Tangent bounds for a 2D quantum dot with 3 electrons (2 up, 1 down) at coupling 1/2

In the 2D continuum and in oscillator units, 3 electrons (2 up, 1 down) have H = Σ (pᵢ² + rᵢ²)/2 + Σ 1/(2rᵢⱼ), with three pairs. Bound the lowest energy E.

Final and intermediate bounds are rounded outwards (lower ones down, upper ones up), with their coefficients rounded in the safe direction. Gaps come from the printed bounds.

1. No repulsion. The shells hold 1, 1 up and 1 down, with one quantum in all, so E ≥ 1 + 3 = 4.

2. One tangent. 1/r is convex in r², so 1/r ≥ 3/(2d) − r²/(2d³) for any d > 0, which leaves a solvable oscillator. The sum of rᵢⱼ² is the particle number times the sum of squared distances from the centre of mass, so only the relative modes soften, to a frequency Ω. Here Ω² = 1 − 1.5/d³ and the constant is 2.25/d. Filling shells, the relative modes give at least 3Ω. At and near the optimized d:
d = 1.7: Ω = √(1 − 1.5/1.7³) ≥ 0.8334 and E ≥ 1 + 3·0.8334 + 2.25/1.7 ≥ 4.8237
d = 1.85: Ω = √(1 − 1.5/1.85³) ≥ 0.8735 and E ≥ 1 + 3·0.8735 + 2.25/1.85 ≥ 4.8367
d = 2.3: Ω = √(1 − 1.5/2.3³) ≥ 0.9363 and E ≥ 1 + 3·0.9363 + 2.25/2.3 ≥ 4.7871

3. A tangent for each kind of pair. Take d = 1.7 for the two ↑↓ pairs and 2.1 for the one ↑↑ pair.
The ↑ and ↓ clouds oscillate against each other at √(1 − 1.5/1.7³) ≥ 0.8334.
Within ↑ there are at least 2 quanta with zero-point motion, at √(1 − 1/2.1³ − 0.5/1.7³) ≥ 0.8889.
E ≥ 1 + 0.8334 + 2·0.8889 + 1.5/1.7 + 0.75/2.1 ≥ 4.8506.

4. A determinant. Fill the unit oscillator's orbitals, labelled by right and left circular quanta: (0,0) (1,0) for spin up; (0,0) for spin down. The pair distribution follows from the form factors ⟨a|e^(ik·r)|b⟩, quoted without e^(−x/2), where x = k²/2. Each mode contributes the Laguerre polynomial Lₙ(y) on the diagonal, and the squared modulus (m!/n!)y^(n−m)[Lₘ^(n−m)(y)]² between m < n quanta, with y = x/2. The squared form factors between different orbitals are x/2 for (0,0)(1,0).
The diagonal form factors sum to 3 − x/2, whose square is 9 − 3x + x²/4.
Exchange removes the sum of all squared moduli, 2 + x²/4 (spin up) and 1 (spin down).
Halving the rest, Σ⟨e^(ik·rᵢⱼ)⟩ = (3 − 3x/2)e^(−x). By Fourier transformation, xʲe^(−x) adds to ⟨rˢ⟩ the Gaussian's value times (−s/2)(1 − s/2)…(j − 1 − s/2).
In Σ⟨1/rᵢⱼ⟩ the powers of x count as 1, 1/2 times √(π/2), which gives (3 − 3/4)·√(π/2) ≤ 2.8200.
No particle can lose a quantum, so the centre of mass is in its ground state, and the relative motion has the oscillator energy 1 + 2 = 3, half of it kinetic.

5. The upper bound. Stretching only the relative coordinates by t gives ⟨H⟩ ≤ 1 + 3/(2t²) + 3t²/2 + 1.41/t. At t = 1.11, E ≤ 5.3359.

Result: 4.8506 ≤ E ≤ 5.3359. Relative to the trial energy's rise above step 1, 1.3359, the gaps are 37.4% (one tangent) and 36.3% (tangents by spin). The trial state's pairs have an rms distance of 1.11·√(3·3/3) ≈ 1.92 and a mean 1/r of 0.847, where step 2's tangent at d = 1.85 credits them with 0.520.

The single tangent and the same determinant at other couplings, with gaps relative to the upper bound's rise above 4:
Coupling 0.1: 4.17197 ≤ 1 + 3·√(1 − 0.3/1.76³) + 0.45/1.76 ≤ E ≤ 1 + (3/2)(1.023² + 1/1.023²) + 0.282/1.023 ≤ 4.27877, a gap of 38.3%
Coupling 0.3: 4.5088 ≤ 1 + 3·√(1 − 0.9/1.8³) + 1.35/1.8 ≤ E ≤ 1 + (3/2)(1.07² + 1/1.07²) + 0.846/1.07 ≤ 4.8182, a gap of 37.8%
Coupling 0.75: 5.2355 ≤ 1 + 3·√(1 − 2.25/1.9³) + 3.375/1.9 ≤ E ≤ 1 + (3/2)(1.16² + 1/1.16²) + 2.115/1.16 ≤ 5.9565, a gap of 36.9%
Coupling 1.25: 5.9991 ≤ 1 + 3·√(1 − 3.75/2³) + 5.625/2 ≤ E ≤ 1 + (3/2)(1.25² + 1/1.25²) + 3.525/1.25 ≤ 7.1238, a gap of 36.0%
Coupling 2.5: 7.753 ≤ 1 + 3·√(1 − 7.5/2.26³) + 11.25/2.26 ≤ E ≤ 1 + (3/2)(1.45² + 1/1.45²) + 7.05/1.45 ≤ 9.730, a gap of 34.5%

Second case. 3 electrons (2 up, 1 down) have H = Σ (pᵢ² + rᵢ²)/2 + Σ 4/rᵢⱼ, with three pairs.

1. No repulsion. As in the last case.

2. One tangent. Here Ω² = 1 − 12/d³ and the constant is 18/d. Filling shells, the relative modes give at least 3Ω. At and near the optimized d:
d = 2.5: Ω = √(1 − 12/2.5³) ≥ 0.4816 and E ≥ 1 + 3·0.4816 + 18/2.5 ≥ 9.644
d = 3.1: Ω = √(1 − 12/3.1³) ≥ 0.7727 and E ≥ 1 + 3·0.7727 + 18/3.1 ≥ 9.124

3. A tangent for each kind of pair. Take d = 2.4 for the two ↑↓ pairs and 2.7 for the one ↑↑ pair.
The ↑ and ↓ clouds oscillate against each other at √(1 − 12/2.4³) ≥ 0.3632.
Within ↑ there are at least 2 quanta with zero-point motion, at √(1 − 8/2.7³ − 4/2.4³) ≥ 0.5515.
E ≥ 1 + 0.3632 + 2·0.5515 + 12/2.4 + 6/2.7 ≥ 9.688.

4. A determinant. As in the last case.

5. The upper bound. Stretching only the relative coordinates by t gives ⟨H⟩ ≤ 1 + 3/(2t²) + 3t²/2 + 11.28/t. At t = 1.64, E ≤ 12.471.

Result: 9.688 ≤ E ≤ 12.471. Relative to the trial energy's rise above step 1, 8.471, the gaps are 33.4% (one tangent) and 32.9% (tangents by spin). The trial state's pairs have an rms distance of 1.64·√(3·3/3) ≈ 2.84 and a mean 1/r of 0.573, where step 2's tangent at d = 2.5 credits them with 0.342.

The single tangent and the same determinant at other couplings, with gaps relative to the upper bound's rise above 4:
Coupling 0.8: 5.3135 ≤ 1 + 3·√(1 − 2.4/1.9³) + 3.6/1.9 ≤ E ≤ 1 + (3/2)(1.17² + 1/1.17²) + 2.256/1.17 ≤ 6.0774, a gap of 36.8%
Coupling 2.4: 7.619 ≤ 1 + 3·√(1 − 7.2/2.24³) + 10.8/2.24 ≤ E ≤ 1 + (3/2)(1.43² + 1/1.43²) + 6.768/1.43 ≤ 9.534, a gap of 34.6%
Coupling 6: 11.921 ≤ 1 + 3·√(1 − 18/2.77³) + 27/2.77 ≤ E ≤ 1 + (3/2)(1.84² + 1/1.84²) + 16.92/1.84 ≤ 15.718, a gap of 32.4%
Coupling 10: 15.934 ≤ 1 + 3·√(1 − 30/3.2³) + 45/3.2 ≤ E ≤ 1 + (3/2)(2.14² + 1/2.14²) + 28.2/2.14 ≤ 21.375, a gap of 31.3%
Coupling 20: 24.27 ≤ 1 + 3·√(1 − 60/3.96³) + 90/3.96 ≤ E ≤ 1 + (3/2)(2.7² + 1/2.7²) + 56.4/2.7 ≤ 33.03, a gap of 30.2%